Stability against breakup of p μ⁺ π⁻ μ⁻

Four point charges move in continuous three-dimensional space, with H = Σ pᵢ²/2mᵢ + Σᵢ<ⱼ qᵢqⱼ/rᵢⱼ and ħ = 1. Particles 1 to 4 are p, π⁻, μ⁺, μ⁻, with charges +1, −1, +1, −1 and masses 8.88, 1.321, 1, 1 in muon masses, so that energies are in muonic hartree. Only Coulomb forces act, and nothing decays. E is the bottom of the spectrum, at zero total momentum. Labels such as 12 name groups of particles. Is there a bound state, and by how much?

All bounds are rounded outwards (lower ones down, upper ones up), with T and the required −V rounded up. Percentages come from the printed numbers and, except the first trial function's, are rounded down.

By the HVZ theorem the continuum starts at the lowest breakup into two fragments. A trial energy proves binding only against lower bounds on those. A fragment with no attraction counts as 0, and a pair with attraction −g/r and ν = 1/mᵢ + 1/mⱼ has −g²/(2ν). Triples are bounded below by a verified local energy (Barta) or by their pairs. Upper bounds come from Gaussians or from their own breakups. Rounded outwards:
12 (p π⁻): g = 1, ν = 1/8.88 + 1/1.321, energy [−0.57497, −0.57496]
14 (p μ⁻): g = 1, ν = 1/8.88 + 1, energy [−0.44940, −0.44939]
23 (π⁻ μ⁺): g = 1, ν = 1/1.321 + 1, energy [−0.28458, −0.28457]
34 (μ⁺ μ⁻): g = 1, ν = 2, energy −0.25
123 (p π⁻ μ⁺): [−0.57574, −0.57496], not shown to be below its pair 12
124 (p π⁻ μ⁻): [−0.57663, −0.57496], not shown to be below its pair 12
134 (p μ⁺ μ⁻): [−0.45015, −0.44939], not shown to be below its pair 14
234 (π⁻ μ⁺ μ⁻): [−0.28823, −0.28628], at least 0.59% below its pair 23

The breakups are:
fragments | their charges | energy
12 + 34 | 0, 0 | [−0.82497, −0.82496]
14 + 23 | 0, 0 | [−0.73398, −0.73396]
124 + 3 | −1, +1 | [−0.57663, −0.57496]
123 + 4 | +1, −1 | [−0.57574, −0.57496]
134 + 2 | +1, −1 | [−0.45015, −0.44939]
234 + 1 | −1, +1 | [−0.28823, −0.28628]
13 + 24 | +2, −2 | 0
The lowest is 12 + 34.

A first trial function is exp(−Σ aᵢⱼrᵢⱼ²), with a₁₂ = 0.37, a₁₄ = 0.0015, a₂₃ = 6.2×10⁻⁴, a₃₄ = 0.070 and the rest zero. Its kinetic energy is (3/2)Σaν ≈ (3/2)(0.37 × 0.8696 + 0.0015 × 1.113 + 6.2×10⁻⁴ × 1.757 + 0.070 × 2) ≈ 0.697. Each ⟨1/r⟩ is √(8/(πΩ)), where Ω is the pair's resistance in a network of conductances aᵢⱼ: Ω₁₂ = 2.700, Ω₁₃ = 479.0, Ω₁₄ = 473.1, Ω₂₃ = 480.1, Ω₂₄ = 474.3, Ω₃₄ = 14.20. The potential energy is −0.9712 + 0.07291 − 0.07337 − 0.07283 + 0.07327 − 0.4235 ≈ −1.395. The total, about −0.698, is 15% short of −0.82497.

Sums of such Gaussians, with every aᵢⱼ locally optimized as a random search adds terms, under a growing cap on their widths, give in ball arithmetic the upper bounds U. Margins are relative, and rounded down.
Gaussians | U | margin below −0.82497 | seconds
1 | −0.697 | −15.6% | 0.08
3 | −0.797 | −3.40% | 0.2
8 | −0.820 | −0.603% | 0.7
20 | −0.82416 | −0.0982% | 1.5
60 | −0.82844 | 0.420% | 3.4
200 | −0.82915 | 0.506% | 12
With one Gaussian, this search didn't improve on the function above.

U first passes −0.82497 with 60 Gaussians. The system is bound, by at least 0.00418. A separate splitting of H into triples gives E ≥ −0.9290, so the binding energy is at most 0.105.

In the last trial state (⟨1/r⟩ is rounded so as to raise the energy, and ⟨r⟩ is uncertified):
pairs | qᵢqⱼ | ⟨1/r⟩ | ⟨r⟩ | ⟨r⟩ of the pair alone
12 | −1 | 1.0611 | 1.48 | 1.30
13 | +1 | 0.26006 | 5.87 | –
14 | −1 | 0.36123 | 5.50 | 1.67
23 | −1 | 0.28713 | 5.88 | 2.64
24 | +1 | 0.27069 | 5.84 | –
34 | −1 | 0.47952 | 3.10 | 3.00
Its potential energy is thus V ≤ −1.6582, and its kinetic energy is found to be T ≤ 0.65829/m₁ + 0.59172/m₂ + 0.13578/m₃ + 0.17133/m₄. For other masses the same state, best dilated, gives E ≤ −V²/(4T). That proves binding if it's below each breakup whose fragments don't have opposite charges, since a 1/r tail binds any that do. For example:
change | T | E ≤ | those breakups ≥ | verdict
m₁ × 0.8 | 0.84771 | −0.8108 | −0.8070 (12 + 34) | bound
m₁ × 1.25 | 0.81435 | −0.8441 | −0.8403 (12 + 34) | bound
m₂ × 0.8 | 0.94116 | −0.7303 | −0.7223 (12 + 34) | bound
m₂ × 1.25 | 0.73959 | −0.9294 | −0.9462 (12 + 34) | undecided
m₃ × 0.8 | 0.86313 | −0.7964 | −0.7972 (12 + 34) | undecided
m₃ × 1.25 | 0.80202 | −0.8570 | −0.8528 (12 + 34) | bound
m₄ × 0.8 | 0.87201 | −0.7883 | −0.7972 (12 + 34) | undecided
m₄ × 1.25 | 0.79491 | −0.8647 | −0.8528 (12 + 34) | bound
At the original masses it's enough that −V ≥ 1.6542 > √(4 × 0.82918 × 0.82497). The repulsions add up to at most 0.5308 and can only raise thresholds, so they could all be 0.75% stronger.

Suppose that only one level of the trial state's symmetry lay below ρ = −0.82497, which isn't proved. With the state's variance of 0.0278 and ρ − U ≥ 0.00418, Temple's inequality would give E ≥ −0.829158 − 0.0278/0.00418 ≥ −7.48, no better than −0.9290. A further calculation, which weights the residual by the inverse kinetic energy (Lehmann and Goerisch), would give −0.8456. Without the hypothesis, this shows only that some level lies between that value and ρ.